A two-dimensional donor in a 135° sector: hypervirial bounds

In effective atomic units, H = −½∇² − 1/r acts in the 2D continuum region r < 3, 0 < φ < 3π/4, with ψ = 0 at r = 3 and ψ = 0 on the flat part of the boundary. The wave function is regular at r = 0. Use moments of the density to locate E, the lowest level with the angular factor sin(4φ/3), and its force on the wall at r = R = 3, meaning −∂E/∂R at fixed potential. Levels are counted within that sector.

Bounds, including intermediate ones, are rounded outwards (lower ones down, upper ones up), and the e at which the search starts is rounded down. Gaps come from the printed numbers.

With r = 3x and e = 18E, u = √r × (radial function) obeys −u″ + Qu = eu, where Q = (55/36)/x² − 6/x. Let ∫u² dx = 1 and w = u′(1)². For g(0) = 0, the commutator with g∂ + ∂g gives ⟨Dg⟩ = g(1)w, where Dg = ½g‴ + 2(e − Q)g′ − Q′g. So
  g = x: w = 2e + 6⟨1/x⟩
  g = x²: w = 4e⟨x⟩ − (55/18)⟨1/x⟩ + 18
  g = x³: w = 6e⟨x²⟩ − 28/9 + 30⟨x⟩
  g = x⁴: w = 8e⟨x³⟩ + (17/6)⟨x⟩ + 42⟨x²⟩
  g = x⁵: w = 10e⟨x⁴⟩ + (160/9)⟨x²⟩ + 54⟨x³⟩
  g = x⁶: w = 12e⟨x⁵⟩ + (805/18)⟨x³⟩ + 66⟨x⁴⟩
  g = x⁷: w = 14e⟨x⁶⟩ + (260/3)⟨x⁴⟩ + 78⟨x⁵⟩
If Dg > 0 inside and g(1) ≤ 0, the two sides have opposite signs, so no level has that e. Dg is linear in e, so checking two energies excludes all between. The windows below are placed knowing the levels, from local-energy bounds.

Removing the wall at r = 3 lowers every level, to the Coulomb level n = 4/3 + 1/2 = 11/6, so E ≥ −1²/(2·(11/6)²) ≥ −0.1488. The search therefore starts at e = −3.

g = x − 3x² + 2x³ has g(1) = 0 and
  x·Dg = e(2x − 12x² + 12x³) + 91/6 − (542/9)x + 60x².
At e = −3 that is 91/6 − (596/9)x + 96x² − 36x³, which stays above 1.5 on 0 < x < 1, coming closest near x = 0.47.
At e = −1 that is 91/6 − (560/9)x + 72x² − 12x³, which stays above 0.55 on 0 < x < 1, coming closest near x = 0.49.
This excludes −3 ≤ e ≤ −1.

g = x + x² − 18x³ + 32x⁴ − 21x⁵ + 5x⁶ has g(1) = 0 and
  x·Dg = e(2x + 4x² − 108x³ + 256x⁴ − 210x⁵ + 60x⁶) + 53/18 + 74x − (1348/3)x² + (2912/3)x³ − (16387/18)x⁴ + 330x⁵.
At e = −1 that is 53/18 + 72x − (1360/3)x² + (3236/3)x³ − (20995/18)x⁴ + 540x⁵ − 60x⁶, which stays above 2.9 on 0 < x < 1, coming closest near x = 0.
At e = 2 that is 53/18 + 78x − (1324/3)x² + (2264/3)x³ − (7171/18)x⁴ − 90x⁵ + 120x⁶, which stays above 0.095 on 0 < x < 1, coming closest near x = 0.51.
This excludes −1 ≤ e ≤ 2.

g = x + x² − 103x³ + 448x⁴ − 743x⁵ + 542x⁶ − 146x⁷ has g(1) = 0 and
  x·Dg = e(2x + 4x² − 618x³ + 3584x⁴ − 7430x⁵ + 6504x⁶ − 2044x⁷) + 53/18 + (3046/9)x − (5462/3)x² + (50464/9)x³ − (142943/9)x⁴ + (69356/3)x⁵ − 11388x⁶.
At e = 15 that is 53/18 + (3316/9)x − (5282/3)x² − (32966/9)x³ + (340897/9)x⁴ − (264994/3)x⁵ + 86172x⁶ − 30660x⁷, which stays above 0.9 on 0 < x < 1, coming closest near x = 0.64.
At e = 22 that is 53/18 + (3442/9)x − (5198/3)x² − (71900/9)x³ + (566689/9)x⁴ − (421024/3)x⁵ + 131700x⁶ − 44968x⁷, which stays above 1 on 0 < x < 1, coming closest near x = 0.74.
This excludes 15 ≤ e ≤ 22.

Local-energy bounds show that the lowest level is the only one between e = 2 and 15, with the next Δ ≈ 34.9 higher. For each degree of g, linear programs extend chains of excluded windows inwards from those two values until the steps become small, each aimed part of the way to the known level and checked exactly. On what is left, any g with g(1) = 1 puts w between the extremes of Dg.
degree | new windows | e ≥ | e ≤ | gap/Δ | w ≥ | w ≤ | seconds
4 | 0 | 2 | 15 | 0.37 | 16 | 45 | 0.06
6 | 2 | 3 | 15 | 0.34 | 18 | 44 | 0.1
8 | 19 | 6.22 | 6.38 | 0.0046 | 25.05 | 25.36 | 0.4
10 | 12 | 6.2969 | 6.3067 | 2.8e-4 | 25.196 | 25.218 | 0.4
12 | 17 | 6.30018 | 6.30036 | 5.2e-6 | 25.20364 | 25.20401 | 0.7
The best of these give 0.350010 ≤ E ≤ 0.350020, and the force w/(2R³) = w/54 lies between 0.4667340 and 0.4667410.

The eigenfunction has e ≈ 6.30, ⟨1/x⟩ ≈ 2.101, ⟨x⟩ ≈ 0.5405 and ⟨x²⟩ ≈ 0.3201 (uncertified), so the first relation reads w ≈ 12.60 + 12.61 ≈ 25.2.